One electron in C₄H₄²⁷⁺, with neighbouring nuclei 0.8 bohr apart

Nuclei of charges 6, 6, 6, 6, 1, 1, 1 and 1 are fixed on one and then the other inscribed tetrahedron of a cube of edge 0.8 bohr. In atomic units and in the continuum, an electron has h = −∇²/2 − Σ Zₖ/rₖ. Bound its lowest level E.

Final and intermediate bounds are rounded outwards (lower ones down, upper ones up), with their coefficients rounded in the safe direction and distances between nuclei down. Gaps come from the printed bounds.

1. The united atom. With kinetic shares 3/14, 3/14, 3/14, 3/14, 1/28, 1/28, 1/28, 1/28, h is an average of atoms of charge 28, so E ≥ −28²/2 = −392.

2. One function on each nucleus. With K = (κ² − ∇²)/2, each 1/rₖ is K/κ on e^(−κrₖ) and at most K/(2κ) on its K-orthogonal complement (Coulomb Sturmians). In K's inner product their normalized overlap is S = (1 + κd)e^(−κd) at distance d. So h's nth level is at least −κ²/2 if Σ Zₖ + λₙ ≤ 2κ, where λₙ is the nth largest eigenvalue of SₖₗZₗ.
At κ = 17.1, S is at most 0.0001 (d = 0.8), 0.0001 (d = 0.8√2) and 0.0001 (d = 0.8√3), and λ₁ is at most the largest row sum with the weights 1, 1, 1, 1, 0.01, 0.01, 0.01, 0.01:
nuclei 1, 2, 3 and 4: 6 + 0.03·0.0001 + 18·0.0001 + 0.01·0.0001 ≤ 6.002
nuclei 5, 6, 7 and 8: 1 + (18·0.0001 + 0.03·0.0001 + 6·0.0001)/0.01 ≤ 1.241
As 28 + 6.002 ≤ 2·17.1, E ≥ −17.1²/2 ≥ −146.21.

3. A ball around each nucleus. For any vector field F, −∇² ≥ div F − F². Take F outward, of size Z(1 − x²) with x = r/a, in disjoint balls of radius a, and zero outside. In a ball that leaves the potential −W, with W ≤ Z²(1 − x²)²/2 + 2Zx/a + Σ Zₖ/(dₖ − ax), summed over the other nuclei at distances dₖ. That sum is convex, so it lies below its chord. The resulting quartic is convex for x ≥ 0.6, and below that x² − x⁴/2 ≥ 0.82x². Outside the balls the attraction is harmonic, so it peaks on a surface, where it's below W. Hence E ≥ −max W.
Nuclei 1, 2, 3 and 4, a = 0.44: the chord runs from 3/0.8 + 18/1.131 + 1/1.385 ≤ 20.39 to 3/0.36 + 18/0.691 + 1/0.945 ≤ 35.45, so
W ≤ 38.39 + 42.34x − 36x² + 18x⁴ ≤ max(38.39 + 0.6·42.34 − 0.36·29.52, 62.73) = 62.73.
Nuclei 5, 6, 7 and 8, a = 0.36: the chord runs from 18/0.8 + 3/1.131 + 6/1.385 ≤ 29.49 to 18/0.44 + 3/0.771 + 6/1.025 ≤ 50.66, so
W ≤ 29.99 + 26.73x − x² + x⁴/2 ≤ max(29.99 + 0.6·26.73 − 0.36·0.82, 56.22) = 56.22.
So E ≥ −62.73.

4. A trial state. Put e^(−s) at nucleus 1, with s = 6r. Its kinetic energy is (1/2)·6², and its potential is 6·v(s), with v = 1/s − (1/s + 1)e^(−2s).
Charge 6 at the centre: v = 1.
Charge 3 at distance 0.8: s = 4.8 and v ≥ 0.20825.
Charge 18 at distance 0.8√2: s ≤ 6.7883 and v ≥ 0.14731.
Charge 1 at distance 0.8√3: s ≤ 8.3139 and v ≥ 0.12028.
So E ≤ (1/2)·6² − 6·(6 + 3·0.20825 + 18·0.14731 + 0.12028) ≤ −38.37.

Result: −62.73 ≤ E ≤ −38.37. Relative to the trial state's total binding, 38.37, the gaps are 922% (united atom), 281% (Sturmians) and 63.5% (balls). A Gaussian basis gives −39.72 (uncertified), 23.01 above the lower bound and 1.35 below the upper. The nuclei repel by 72/0.8 + 222/(0.8√2) + 24/(0.8√3) ≥ 303.54, so the total is at least 240.81, above the −18 of separated nuclei.

Second case. Nuclei of charges 6, 6, 6, 6, 1, 1, 1 and 1 are fixed on one and then the other inscribed tetrahedron of a cube of edge 1.2 bohr.

1. The united atom. As in the last case.

2. A ball around each nucleus.
Nuclei 1, 2, 3 and 4, a = 0.66: the chord runs from 3/1.2 + 18/1.697 + 1/2.078 ≤ 13.59 to 3/0.54 + 18/1.037 + 1/1.418 ≤ 23.62, so
W ≤ 31.59 + 28.22x − 36x² + 18x⁴ ≤ max(31.59 + 28.22²/(4·29.52), 41.81) = 41.81.
Nuclei 5, 6, 7 and 8, a = 0.54: the chord runs from 18/1.2 + 3/1.697 + 6/2.078 ≤ 19.66 to 18/0.66 + 3/1.157 + 6/1.538 ≤ 33.77, so
W ≤ 20.16 + 17.82x − x² + x⁴/2 ≤ max(20.16 + 0.6·17.82 − 0.36·0.82, 37.48) = 37.48.
So E ≥ −41.81.

3. A trial state. Put e^(−s) at nucleus 1, with s = 6r. Its kinetic energy is (1/2)·6², and its potential is 6·v(s), with v = 1/s − (1/s + 1)e^(−2s).
Charge 6 at the centre: v = 1.
Charge 3 at distance 1.2: s = 7.2 and v ≥ 0.13888.
Charge 18 at distance 1.2√2: s ≤ 10.183 and v ≥ 0.098202.
Charge 1 at distance 1.2√3: s ≤ 12.471 and v ≥ 0.080186.
So E ≤ (1/2)·6² − 6·(6 + 3·0.13888 + 18·0.098202 + 0.080186) ≤ −31.58.

Result: −41.81 ≤ E ≤ −31.58. Relative to the trial state's total binding, 31.58, the gaps are 1141% (united atom) and 32.4% (balls). The nuclei repel by 72/1.2 + 222/(1.2√2) + 24/(1.2√3) ≥ 202.36, so the total is at least 160.55, above the −18 of separated nuclei.

Third case. Nuclei of charges 6, 6, 6, 6, 1, 1, 1 and 1 are fixed on one and then the other inscribed tetrahedron of a cube of edge 2 bohr.

1. The united atom. As in the last case.

2. A ball around each nucleus.
Nuclei 1, 2, 3 and 4, a = 1.1: the chord runs from 3/2 + 18/2.828 + 1/3.464 ≤ 8.154 to 3/0.9 + 18/1.728 + 1/2.364 ≤ 14.18, so
W ≤ 26.154 + 16.94x − 36x² + 18x⁴ ≤ max(26.154 + 16.94²/(4·29.52), 25.094) ≤ 28.59.
Nuclei 5, 6, 7 and 8, a = 0.9: the chord runs from 18/2 + 3/2.828 + 6/3.464 ≤ 11.80 to 18/1.1 + 3/1.928 + 6/2.564 ≤ 20.26, so
W ≤ 12.3 + 10.69x − x² + x⁴/2 ≤ max(12.3 + 0.6·10.69 − 0.36·0.82, 22.49) = 22.49.
So E ≥ −28.59.

3. A trial state. Put e^(−s) at nucleus 1, with s = 6r. Its kinetic energy is (1/2)·6², and its potential is 6·v(s), with v = 1/s − (1/s + 1)e^(−2s).
Charge 6 at the centre: v = 1.
Charge 3 at distance 2: s = 12 and v ≥ 0.083333.
Charge 18 at distance 2√2: s ≤ 16.971 and v ≥ 0.058924.
Charge 1 at distance 2√3: s ≤ 20.785 and v ≥ 0.048111.
So E ≤ (1/2)·6² − 6·(6 + 3·0.083333 + 18·0.058924 + 0.048111) ≤ −26.15.

Result: −28.59 ≤ E ≤ −26.15. Relative to the trial state's total binding, 26.15, the gaps are 1399% (united atom) and 9.3% (balls). The nuclei repel by 72/2 + 222/(2√2) + 24/(2√3) ≥ 121.41, so the total is at least 92.82, above the −18 of separated nuclei.